The curvature of the energy in N for hard-core bosons on a strip of three triangles

The bonds ⟨ij⟩ are 1–2, 1–3, 2–3, 2–4, 3–4, 3–5, 4–5. N bosons, at most one to a site, have H = Σ [V nᵢnⱼ − t(bᵢ†bⱼ + bⱼ†bᵢ)]. With E(N) the lowest eigenvalue, is G = E(N + 1) + E(N − 1) − 2E(N) positive?
  (a) N = 2; t = 3; V = −1
  (b) N = 2; t = 2 on 1–2, 2–4, 4–5 and 3 elsewhere; V = −1 on 1–2, 4–5, 2 on 2–3, 3–4 and −4 elsewhere

Bounds are rounded outwards (lower ones down, upper ones up). Percentages come from the rounded numbers as printed.

(a) Take N = 1. No off-diagonal element is positive, so by Perron–Frobenius some ground state is nonnegative and has every symmetry. Up to the site permutation (1 5)(2 4), the amplitudes (with their weights) are ψ₁ on 10000 (2), ψ₂ on 01000 (2), ψ₃ on 00100 (1). The weight w counts the configurations that share an amplitude. H is symmetric for the squared norm Σ wψ², and ⟨H⟩ = Σ wψ(Hψ)/Σ wψ². On the amplitudes, H acts as
  (Hψ)₁ = −3ψ₂ − 3ψ₃
  (Hψ)₂ = −3ψ₁ − 3ψ₂ − 3ψ₃
  (Hψ)₃ = −6ψ₁ − 6ψ₂
For any positive ψ, the lowest level is a weighted average of the entry-by-entry ratios Hψ/ψ, as the overlap of ψ with that nonnegative ground state shows. So the least ratio is a lower bound (Barta), while ⟨H⟩ is an upper bound. ψ = (12, 16, 19) gives Hψ = (−105, −141, −168), with ratios of about −8.75, −8.81, −8.84. The least gives E(1) ≥ −168/19 ≥ −8.8422, and ⟨H⟩ = (−2520 − 4512 − 3192)/(288 + 512 + 361) = −1136/129 ≤ −8.8062.

Take N = 2. The amplitudes (with their weights) are ψ₁ on 11000 (2), ψ₂ on 10100 (2), ψ₃ on 10010 (2), ψ₄ on 10001 (1), ψ₅ on 01100 (2), ψ₆ on 01010 (1). Now
  (Hψ)₁ = −ψ₁ − 3ψ₂ − 3ψ₃ − 3ψ₅
  (Hψ)₂ = −3ψ₁ − ψ₂ − 3ψ₃ − 3ψ₄ − 3ψ₅
  (Hψ)₃ = −3ψ₁ − 3ψ₂ − 3ψ₄ − 3ψ₅ − 3ψ₆
  (Hψ)₄ = −6ψ₂ − 6ψ₃
  (Hψ)₅ = −3ψ₁ − 3ψ₂ − 3ψ₃ − 4ψ₅ − 3ψ₆
  (Hψ)₆ = −6ψ₃ − 6ψ₅ − ψ₆
ψ = (25, 31, 35, 29, 39, 35) gives Hψ = (−340, −415, −477, −396, −534, −479), with ratios of about −13.6, −13.39, −13.63, −13.66, −13.69, −13.69. The least gives E(2) ≥ −178/13 ≥ −13.6924, and ⟨H⟩ = (−17000 − 25730 − 33390 − 11484 − 41652 − 16765)/(1250 + 1922 + 2450 + 841 + 3042 + 1225) ≤ −13.6086.

Take N = 3. The amplitudes (with their weights) are ψ₁ on 11100 (2), ψ₂ on 11010 (2), ψ₃ on 11001 (2), ψ₄ on 10110 (2), ψ₅ on 10101 (1), ψ₆ on 01110 (1). Now
  (Hψ)₁ = −3ψ₁ − 3ψ₂ − 3ψ₃ − 3ψ₄
  (Hψ)₂ = −3ψ₁ − 2ψ₂ − 3ψ₃ − 3ψ₄ − 3ψ₆
  (Hψ)₃ = −3ψ₁ − 3ψ₂ − 4ψ₃ − 3ψ₄ − 3ψ₅
  (Hψ)₄ = −3ψ₁ − 3ψ₂ − 3ψ₃ − 2ψ₄ − 3ψ₅ − 3ψ₆
  (Hψ)₅ = −6ψ₃ − 6ψ₄ − 2ψ₅
  (Hψ)₆ = −6ψ₂ − 6ψ₄ − 3ψ₆
ψ = (16, 19, 22, 23, 21, 21) gives Hψ = (−240, −284, −325, −343, −312, −315), with ratios of about −15, −14.95, −14.77, −14.91, −14.86, −15. The least gives E(3) ≥ −15, and ⟨H⟩ = (−7680 − 10792 − 14300 − 15778 − 6552 − 6615)/(512 + 722 + 968 + 1058 + 441 + 441) ≤ −14.9002.

Hence G ≥ −15 − 8.8422 − 2·(−13.6086) = 3.375 and G ≤ −14.9002 − 8.8062 − 2·(−13.6924) = 3.6784, a range of 8.6% of the uncertified numerical value 3.512. So G > 0, and at any chemical potential μ strictly between −4.7664 and −1.3914, E − μN is lower at N = 2 than at 1 or 3.

(b) Take N = 1. Up to the site permutation (1 5)(2 4), the amplitudes (with their weights) are ψ₁ on 10000 (2), ψ₂ on 01000 (2), ψ₃ on 00100 (1). Now
  (Hψ)₁ = −2ψ₂ − 3ψ₃
  (Hψ)₂ = −2ψ₁ − 2ψ₂ − 3ψ₃
  (Hψ)₃ = −6ψ₁ − 6ψ₂
ψ = (4, 5, 7) gives Hψ = (−31, −39, −54), with ratios of about −7.75, −7.8, −7.71. The least gives E(1) ≥ −39/5 = −7.8, and ⟨H⟩ = (−248 − 390 − 378)/(32 + 50 + 49) = −1016/131 ≤ −7.7557.

Take N = 2. The amplitudes (with their weights) are ψ₁ on 11000 (2), ψ₂ on 10100 (2), ψ₃ on 10010 (2), ψ₄ on 10001 (1), ψ₅ on 01100 (2), ψ₆ on 01010 (1). Now
  (Hψ)₁ = −ψ₁ − 3ψ₂ − 2ψ₃ − 3ψ₅
  (Hψ)₂ = −3ψ₁ − 4ψ₂ − 3ψ₃ − 3ψ₄ − 2ψ₅
  (Hψ)₃ = −2ψ₁ − 3ψ₂ − 2ψ₄ − 3ψ₅ − 2ψ₆
  (Hψ)₄ = −6ψ₂ − 4ψ₃
  (Hψ)₅ = −3ψ₁ − 2ψ₂ − 3ψ₃ − 3ψ₆
  (Hψ)₆ = −4ψ₃ − 6ψ₅ − 4ψ₆
ψ = (25, 40, 33, 31, 31, 39) gives Hψ = (−304, −489, −403, −372, −371, −474), with ratios of about −12.16, −12.225, −12.21, −12, −11.97, −12.15. The least gives E(2) ≥ −12.225, and ⟨H⟩ = (−15200 − 39120 − 26598 − 11532 − 23002 − 18486)/(1250 + 3200 + 2178 + 961 + 1922 + 1521) = −9567/788 ≤ −12.1408.

Take N = 3. The amplitudes (with their weights) are ψ₁ on 11100 (2), ψ₂ on 11010 (2), ψ₃ on 11001 (2), ψ₄ on 10110 (2), ψ₅ on 10101 (1), ψ₆ on 01110 (1). Now
  (Hψ)₁ = −3ψ₁ − 3ψ₂ − 3ψ₃ − 2ψ₄
  (Hψ)₂ = −3ψ₁ − 5ψ₂ − 2ψ₃ − 3ψ₄ − 3ψ₆
  (Hψ)₃ = −3ψ₁ − 2ψ₂ − 3ψ₃ − 3ψ₄ − 3ψ₅
  (Hψ)₄ = −2ψ₁ − 3ψ₂ − 3ψ₃ − 2ψ₄ − 2ψ₅ − 2ψ₆
  (Hψ)₅ = −6ψ₃ − 4ψ₄ − 8ψ₅
  (Hψ)₆ = −6ψ₂ − 4ψ₄
ψ = (13, 18, 19, 18, 29, 13) gives Hψ = (−186, −260, −273, −257, −418, −180), with ratios of about −14.31, −14.44, −14.37, −14.28, −14.41, −13.85. The least gives E(3) ≥ −130/9 ≥ −14.4445, and ⟨H⟩ = (−4836 − 9360 − 10374 − 9252 − 12122 − 2340)/(338 + 648 + 722 + 648 + 841 + 169) ≤ −14.3446.

Hence G ≥ −14.4445 − 7.8 − 2·(−12.1408) = 2.0371 and G ≤ −14.3446 − 7.7557 − 2·(−12.225) = 2.3497, a range of 14% of the numerical value 2.181. So G > 0, and at any chemical potential μ strictly between −4.3408 and −2.3037, E − μN is lower at N = 2 than at 1 or 3.